Delsarte–Yudin bounds for 50 axes on ℝP⁵ with the flat-topped repulsion exp(−(r/0.8)⁴)

N = 50 undirected axes in ℝ⁶ act as classical particles. Two at an angle θ have the distance r = sin θ. The energy E sums exp(−(r/0.8)⁴) over all 1225 pairs, and E₀ is its minimum. Particles may coincide.

Bounds are rounded outwards (lower ones down, upper ones up). Gaps and the slack on the trial come from the printed bounds.

Write exp(−(r/0.8)⁴) as f(t), with t = cos²θ. The zonal polynomials of ℝP⁵ are P₁ = (6t − 1)/5, P₂ = (80t² − 48t + 3)/35, P₃ = (112t³ − 120t² + 30t − 1)/21, P₄ = (2304t⁴ − 3584t³ + 1680t² − 240t + 5)/165, P₅ = (5632t⁵ − 11520t⁴ + 8064t³ − 2240t² + 210t − 3)/143, … By the addition theorem, each structure factor S_k = 1 + (1/25) Σ_pairs P_k(t) is a sum of squares. For h = Σ c_k P_k,
E = 1250 c₀ − 25 h(1) + Σ_pairs (f − h) + 25 Σ_(k≥1) c_k S_k,
so E₀ ≥ 1250 c₀ − 25 h(1) if h ≤ f and c₁, c₂, … ≥ 0. Numerically f = 0.215 + 0.792 P₁ + 0.276 P₂ − 0.205 P₃ − 0.100 P₄ + 0.0112 P₅ + 0.0112 P₆ + … The negative P₃ term rules out h = f.

Linear programs find h, and interval arithmetic proves h ≤ f. The dual optimum (uncertified) gives a particle w partners at each contact point t, and its first negative S_k shows the least degree worth trying next.
degree | t (w) with w ≥ 0.01 | f(t) | lower bound | next S_k ≤ −0.002 (k ≤ 14) | seconds
1 | 0.15 (49) | 0.171 | 209.6 | S₂ = −2.3 | 0.05
2 | 0.125 (47.6), 1 (1.4) | 0.154, 1 | 218.15 | – | 0.09

The best of 300 descents puts the particles on 22 sites, to within r = 0.02: 6 sites holding 3 and 16 sites holding 2. Between sites t runs from 7×10⁻⁵ to 0.228. Its S_k start 0.017, 0.14, 4.5, 1.2, 2.6, 2.6. Its verified energy gives 218.15 ≤ E₀ ≤ 220.35. Random positions average 263.41, so the correlation energy (the amount that the upper bound saves) is 43.06. Relative to the correlation energy, the gap is 25% at degree 1 and 5.1% at 2.

A short certificate is exactly
h = 0.19449 + 0.6517 P₁ + 0.1538 P₂,
with h ≤ f proved on 10 subintervals. It has h(1) = 0.99999 against f(1) = 1, so E₀ ≥ 218.11. Its slack on the trial is 2.24. From unrounded values, the S_k supply 36.6% of that, including S₁ (12.3%) and S₂ (24.3%). The table shares out the rest, assigning the trial's pairs to the nearest local minimum of f − h.
t | P₁, P₂ | f | h | pairs | share of slack
0.125 | −0.05, −0.05 | 0.15425 | 0.15422 | 1191 | 63.4%
1 | 1, 1 | 1.00000 | 0.99999 | 34 | under 0.1%

The same h gives E₀ ≥ 0.097245N² − 0.499995N for every N.
N | lower | trial's sites × occupancy | upper
48 | 200.05 | 4×3 + 18×2 | 202.05
49 | 208.98 | 5×3 + 17×2 | 211.12
50 | 218.11 | 6×3 + 16×2 | 220.35
51 | 227.43 | 7×3 + 15×2 | 229.75
52 | 236.95 | 8×3 + 14×2 | 239.29

Must particles come close? If all pairs have r ≥ r₀, h ≤ f is only needed there, and degree 14 gives E ≥ 218.59 for r₀ = 0.1, E ≥ 219.91 for r₀ = 0.2 and E ≥ 222.11 for r₀ = 0.3. The last exceeds the upper bound, so every ground state has a pair with r < 0.3.